4 to 40 fermions held together by a Gaussian well

N identical fermions move in the three-dimensional continuum at zero total momentum, with H = Σpᵢ²/2m + Σv(rᵢⱼ) over all pairs and v(r) = −4 exp(−r²). Units are ħ = m = 1. They have two spin states. Bound the bottom E of the spectrum when these hold 2 + 2, 4 + 3, 7 + 7 or 20 + 20 particles.

Bounds are rounded outwards (lower ones down, upper ones up), with each boson energy in the summary rounded up. Gaps come from the printed numbers.

Pairs. At zero total momentum H is the sum over pairs of ap² + v with a = 2/N (Hall–Post), so an even pair is above that operator's lowest even level, and an odd pair above its lowest odd one (0 if there is none). Even pairs outnumber odd ones by at most Σ(column − row) over the Young diagram whose columns are the spin populations.
Stars. H is also half the sum, over each choice of a central particle, of the others moving independently around it in ap² + v with a = 1/(N − 1) (Lévy-Leblond). They must fill its levels by Pauli's rule. Let Fₙ be the sum of the lowest n states; labels such as 1p count the levels within a partial wave. A spin state with n particles then contributes [(N − n)Fₙ + nFₙ₋₁]/2.
Upper bounds come from determinants of oscillator orbitals, the lowest being exp(−r²/2s), filled in the order x, y, z, xx, xy, xz, yy, …. With Q quanta, their internal kinetic energy is (Q + (3/2)(N − 1))/2s, and their potential energy is a sum of Talmi integrals Iₖ, the means of v in the densities r²ᵏ exp(−r²/2s). As v is concave in r², any tangent α + λr² lies above it, and that solvable problem bounds E from the same side (envelope theory).

N = 2 + 2. At a = 1/2 the even and odd levels are at least −0.7840 and 0. The diagram gives 0, so at least 3 of the 6 pairs are odd, and E ≥ 3 × (−0.7840) + 3 × 0 ≥ −2.352. At a = 1/3 the lowest states are at or above −1.2073 (1s) and 0 (the continuum), so E ≥ 2 F₂ + 2 F₁ = 2 × (−1.2073) + 2 × (−1.2073) ≥ −4.830. The determinant has Q = 2 and ⟨H⟩ = 3.25/s + (11/4)I₀ + (5/2)I₁ + (3/4)I₂. No s was found that makes this negative.

N = 4 + 3. At a = 2/7 the even and odd levels are at least −1.365 and −0.124. The diagram gives −6, so on average at least 13.5 of the 21 pairs are odd, and E ≥ 7.5 × (−1.365) + 13.5 × (−0.124) ≥ −11.92. At a = 1/6 the lowest states are at or above −1.879 (1s) and −0.727 (1p ×3), so E ≥ 1.5 F₄ + 4 F₃ + 1.5 F₂ = 1.5 × (−4.060) + 4 × (−3.333) + 1.5 × (−2.606) ≥ −23.34. The determinant has Q = 5 and ⟨H⟩ = 7/s + 6I₀ + (25/2)I₁ + (5/2)I₂. At s = 0.294, I₀, I₁, … ≈ −1.9989, −1.2587, −0.79265, so ⟨H⟩ ≈ 23.810 − 29.709 and E ≤ −5.89.

N = 7 + 7. At a = 1/7 the even and odd levels are at least −2.013 and −0.907. The diagram gives −35, so at least 63 of the 91 pairs are odd, and E ≥ 28 × (−2.013) + 63 × (−0.907) ≥ −113.6. At a = 1/13 the lowest states are at or above −2.485 (1s), −1.585 (1p ×3), −0.909 (2s) and −0.788 (1d ×5), so E ≥ 7 F₇ + 7 F₆ = 7 × (−9.725) + 7 × (−8.937) ≥ −130.7. The determinant has Q = 18 and ⟨H⟩ = 18.75/s + (1129/64)I₀ + (821/16)I₁ − (113/32)I₂ + (329/16)I₃ + (321/64)I₄. At s = 0.177, I₀, I₁, … ≈ −2.53882, −1.87505, −1.38482, −1.02277, −0.755366, so ⟨H⟩ ≈ 105.932 − 160.929 and E ≤ −54.9. The tangent at r = 0.907 has α ≈ −3.2025 and λ ≈ 1.7571, so E ≤ 91α + 37.5√(28λ) ≤ −28.3.

N = 20 + 20. At a = 1/20 the even and odd levels are at least −2.755 and −1.994. The diagram gives −360, so at least 570 of the 780 pairs are odd, and E ≥ 210 × (−2.755) + 570 × (−1.994) ≥ −1716. At a = 1/39 the lowest states are at or above −3.089 (1s), −2.515 (1p ×3), −2.011 (2s), −1.971 (1d ×5), −1.525 (2p ×3) and −1.458 (1f ×7), so E ≥ 20 F₂₀ + 20 F₁₉ = 20 × (−37.281) + 20 × (−35.823) ≥ −1463. The determinant has Q = 90 and ⟨H⟩ = 74.25/s + ⟨V⟩. At s = 0.086, ⟨H⟩ ≈ 863.4 − 1775.7 and E ≤ −912. The tangent at r = 0.752 has α ≈ −3.557 and λ ≈ 2.272, so E ≤ 780α + 148.5√(80λ) ≤ −772.

Summary. The first bound puts every pair in the even level. The gap is between the best lower bound and the upper one, relative to the size of the lower bound.
N | no Pauli rule | parity | stars | upper bound | gap
2 + 2 | −4.704 | −2.352 | −4.830 | 0 | –
4 + 3 | −28.67 | −11.92 | −23.34 | −5.89 | 51% (parity)
7 + 7 | −183.2 | −113.6 | −130.7 | −54.9 | 52% (parity)
20 + 20 | −2149 | −1716 | −1463 | −912 | 38% (stars)
Subtracting the energy of a Gaussian state of as many bosons proves that antisymmetry costs at least −2.352 + 4.404 = 2.052 for N = 4, −11.92 + 28.21 = 16.29 for N = 7, −113.6 + 182.4 = 68.8 for N = 14 and −1463 + 2147 = 684 for N = 40.